Local energies of the spin-1 compass comb with a field along x

Each cell n ∈ ℤ has spins aₙ and bₙ of length 1 (ħ = 1), and

H = Σₙ [−aˣₙaˣₙ₊₁ + 0.5 aᶻₙbᶻₙ − 2 (aˣₙ + bˣₙ)].

Bound the ground-state energy per cell, e, by Barta's inequality with Jastrow functions.

Bounds are rounded outwards (lower ones down, upper ones and ⟨H⟩ up), but a fraction's decimal after ≈ is rounded to the nearest. Gaps come from the printed bounds.

No off-diagonal element in the z basis is positive. The ground state is then nonnegative, so for any ψ > 0, e is an average of the local energy Hψ/ψ per cell over configurations, and at least its minimum. For spins of length s and z component m, put ψ = φ Π √binomial(2s, s + m). A step from m to m ± 1 then contributes s ∓ m in place of a square root. A pattern lists the sites in the order a₁, b₁, a₂, … and repeats. In patterns, +, 0 and − are m = 1, 0 and −1.

For φ = 1 the local energy is −4.5 on ++, −5 on +0, −5.5 on +−, −4.75 on +++0 and −5.25 on +0+−, and a search of all patterns finds nothing lower than −5.5.

For φ = Πₙ u^((aᶻₙ)²) v^((bᶻₙ)²), lowering aᶻₙ and lowering aᶻₙ₊₁ multiplies φ by u^(−2aᶻₙ − 2aᶻₙ₊₁ + 2); lowering aᶻₙ and raising aᶻₙ₊₁, by u^(−2aᶻₙ + 2aᶻₙ₊₁ + 2); lowering aᶻₙ, by u^(−2aᶻₙ + 1); lowering bᶻₙ, by v^(−2bᶻₙ + 1) (with the values before the move).

pattern | local energy | at u = 25/24, v = 20/19
++ | 0.5 − u⁻² − 2(u⁻¹ + v⁻¹) | −4.2416
+0 | −u⁻² − 2(u⁻¹ + v) | −4.9469
+− | −0.5 − u⁻² − 2(u⁻¹ + v⁻¹) | −5.2416
0+ | −2(v⁻¹ + u) − u² | −5.0684
00 | −2(v + u) − u² | −5.2737
+−00 | −1.25 − u⁻¹ − v⁻¹ − v − u | −5.2543

Each piece of the local energy depends on at most three consecutive spins, so a configuration is a path through overlapping words, and the lowest is a cycle. The table shows a few, including the lowest from a search of them all, the pattern 00, so e ≥ −5.2737.

For φ = Πₙ u^(aᶻₙbᶻₙ), lowering aᶻₙ and lowering aᶻₙ₊₁ multiplies φ by u^(−bᶻₙ − bᶻₙ₊₁); lowering aᶻₙ and raising aᶻₙ₊₁, by u^(−bᶻₙ + bᶻₙ₊₁); lowering aᶻₙ, by u^(−bᶻₙ); lowering bᶻₙ, by u^(−aᶻₙ).

pattern | local energy | at u = 23/25
++ | 0.5 − u⁻² − 4u⁻¹ | −5.0293
+0 | −3 − u⁻¹ − u | −5.0070
+− | −0.5 − 4u − u² | −5.0264
0+ | −2.5 − 0.25(u⁻² + u²) − u⁻¹ − u | −5.0139
00 | −5 | −5.0000
++0+ | −1.25 − 0.5(u⁻² + u) − 2.5u⁻¹ | −5.0181

With words of four spins, the search finds no cycle below the pattern ++, so e ≥ −5321/1058 ≈ −5.0293.

A matrix-product state of bond dimension 4 gives e ≤ −5.010451. Each row below optimizes one factor for every product of z components of its type and of even degree. Distances count places in the order above. The factors printed above were simplified, so a row of the same type can do better. A gap is the distance to −5.010451 as a fraction of |e| ≈ 5.010451.

products | factors | e ≥ | gap | some lowest patterns | ⟨H⟩ in ψ | time
one site | 2 | −5.257 | 4.9% | 00, −+ | −4.994 | 0.01 s
pairs, distance ≤ 1 | 4 | −5.0140 | 0.071% | 0+, 00, −+ | −5.01044 | 0.01 s
pairs, distance ≤ 2 | 6 | −5.0140 | 0.071% | ++, 0+, 00 | −5.01044 | 0.03 s
pairs, distance ≤ 3 | 8 | −5.0140 | 0.071% | ++, 0+, 00 | −5.01044 | 0.2 s
degree ≤ 4, distance ≤ 1 | 6 | −5.0123 | 0.037% | ++, +0, 0+ | −5.01045 | 0.01 s
degree ≤ 4, distance ≤ 2 | 16 | −5.0121 | 0.033% | ++, 0+, 00 | −5.01044 | 0.1 s

So local energies and that state give −5.0121 ≤ e ≤ −5.010451. The lower bound comes from the optimized factors of the row “degree ≤ 4, distance ≤ 2”, by a separate certificate that is not printed. For comparison, locally translation-invariant density matrices on four spins give e ≥ −5.010452 (0.04 s). Altogether, with those density matrices, −5.010452 ≤ e ≤ −5.010451.